Lowest level of a polyomino of 14 squares with attractive walls

· A B · · · · ·
· · C D E F G H
I J K L M · · ·
· N · · · · · ·

In the union of these 14 unit squares, a particle has the energy ∫|∇ψ|² + ∮αψ², so that ∂ψ/∂n + αψ = 0 on the boundary. Here α = −1 on every wall. Bound the lowest eigenvalue λ, in the continuum. Which shared edges matter most to the lower bound?

Bounds are rounded outwards (lower ones down, upper ones up). Gaps and losses come from the printed bounds.

A constant ψ gives λ ≤ (−1×26)/14 = −13/7. Along a straight run of squares, the energy per unit probability is at least the lowest level of an interval with the same length and end coefficients.

direction | runs | length | α at the ends | level ≥
along x | AB | 2 | −1, −1 | −1.4393
along x | CDEFGH | 6 | −1, −1 | −1.0097
along x | IJKLM | 5 | −1, −1 | −1.0257
along x | N | 1 | −1, −1 | −2.3821
along y | A, F, G, H, I | 1 | −1, −1 | −2.3821
along y | BCK | 3 | −1, −1 | −1.1691
along y | DL, EM, JN | 2 | −1, −1 | −1.4393

No square's two runs are cheaper than A's, so slicing gives λ ≥ −3.8214.

From above, try a piecewise bilinear ψ with these corner values:

 ·  0  0  0  ·  ·  ·  ·  ·
 ·  0  0  0  0  1  2  6 17
 0  0  0  0  0  0  2  6 17
 0  0  0  0  0  0  ·  ·  ·
 ·  0  0  ·  ·  ·  ·  ·  ·

Summed over A to N, ∫|∇ψ|² = (0 + 0 + 0 + 0 + 4 + 16 + 96 + 726 + 0 + 0 + 0 + 0 + 0 + 0)/6 = 421/3 and ∫ψ² = (0 + 0 + 0 + 0 + 4 + 64 + 624 + 5124 + 0 + 0 + 0 + 0 + 0 + 0)/36 = 1454/9. The integral of ψ² is 1837/3 where α = −1. So λ ≤ −2124/727 ≤ −2.921.

Hersch's method gives each shared edge its own number p, and adds p∫ψ² over that edge to the energy on one side and −p∫ψ² on the other, which changes nothing in total. Each square then separates into intervals with these Robin coefficients at their ends (α at walls), and λ is at least the lowest square's level. The table gives each interval's two coefficients and its ground state, with rounded constants and coordinates measured within the square, and adds up the exact levels, each rounded down.

square | x ends: ground state | y ends: ground state | level ≥
A | (−1, 1.006): sinh(0.999(1−x) + 2.8) | (−1, −1): cosh(1.54y − 0.77) | −0.9982 − 2.3821 = −3.3803
B | (−1.006, −1): cosh(1.55(1−x) − 0.77) | (1.038, −1): sinh(0.994y + 1.9) | −2.3906 − 0.9883 = −3.3789
C | (−1, −0.603): cosh(1.38(1−x) − 0.47) | (0.082, −1.038): cosh(1.21y + 0.068) | −1.9109 − 1.4690 = −3.3799
D | (0.603, −1.419): cosh(1.48x + 0.43) | (0.504, −1): cosh(1.09y + 0.50) | −2.1967 − 1.1816 = −3.3783
E | (1.419, −1.539): cosh(1.54x + 1.6) | (1.029, −1): sinh(0.995y + 2.1) | −2.3870 − 0.9910 = −3.3780
F | (1.539, −1.058): sinh(0.999x + 0.77) | (−1, −1): cosh(1.54y − 0.77) | −0.9972 − 2.3821 = −3.3793
G | (1.058, −1.006): sinh(0.998x + 1.8) | (−1, −1): cosh(1.54y − 0.77) | −0.9962 − 2.3821 = −3.3783
H | (1.006, −1): sinh(0.999x + 2.8) | (−1, −1): cosh(1.54y − 0.77) | −0.9982 − 2.3821 = −3.3803
I | (−1, 1.006): sinh(0.999(1−x) + 2.8) | (−1, −1): cosh(1.54y − 0.77) | −0.9982 − 2.3821 = −3.3803
J | (−1.006, 1.09): sinh(0.993(1−x) + 1.5) | (−1.006, −1): cosh(1.55(1−y) − 0.77) | −0.9866 − 2.3906 = −3.3772
K | (−1.09, −0.393): cosh(1.37(1−x) − 0.29) | (−1, −0.082): cosh(1.22(1−y) − 0.067) | −1.8884 − 1.4909 = −3.3793
L | (0.393, −1.147): cosh(1.25x + 0.33) | (−1, −0.504): cosh(1.35(1−y) − 0.39) | −1.5617 − 1.8166 = −3.3783
M | (1.147, −1): sinh(0.978x + 1.3) | (−1, −1.029): cosh(1.56y − 0.76) | −0.9559 − 2.4235 = −3.3794
N | (−1, −1): cosh(1.54x − 0.77) | (−1, 1.006): sinh(0.999(1−y) + 2.8) | −2.3821 − 0.9982 = −3.3803

Hence λ ≥ −3.3803, set by A, H, I and N. Subdividing tightens this. Each row below uses the optimal p on its grid for the lower bound, and Rayleigh–Ritz with piecewise biquadratic functions for the upper one. Graded parts grow as 1:3:5:… from both ends.

parts per side | numbers p | functions | lower | upper | gap/(−upper) | time
1 | 15 | 83 | −3.3800 | −3.3778 | 0.065% | 8 ms
2 equal | 86 | 277 | −3.37969 | −3.37920 | 0.015% | 20 ms
4 graded | 396 | 1001 | −3.37956 | −3.37944 | 0.0036% | 40 ms
8 graded | 1688 | 3793 | −3.379512 | −3.379492 | 0.00059% | 0.2 s
16 graded | 6960 | 14753 | −3.3795002 | −3.3794956 | 0.00014% | 0.8 s

The undivided squares give −3.380 with optimal p. Here one edge at a time is held at p = 0, a plain Neumann cut, and the others are re-optimized.

edge | size of its best p | λ ≥ | loss
A–B or G–H or I–J or J–N | 1.01 | −3.822 | 0.442
B–C | 1.04 | −3.477 | 0.097
F–G | 1.06 | −3.449 | 0.069
J–K | 1.09 | −3.422 | 0.042
E–F | 1.54 | −3.392 | 0.012
E–M | 1.03 | −3.381 | 0.001
D–E | 1.42 | −3.381 | 0.001
L–M | 1.15 | −3.381 | 0.001
C–D | 0.60 | −3.380 | <0.001
D–L | 0.50 | −3.380 | <0.001
K–L | 0.39 | −3.380 | <0.001
C–K | 0.08 | −3.380 | <0.001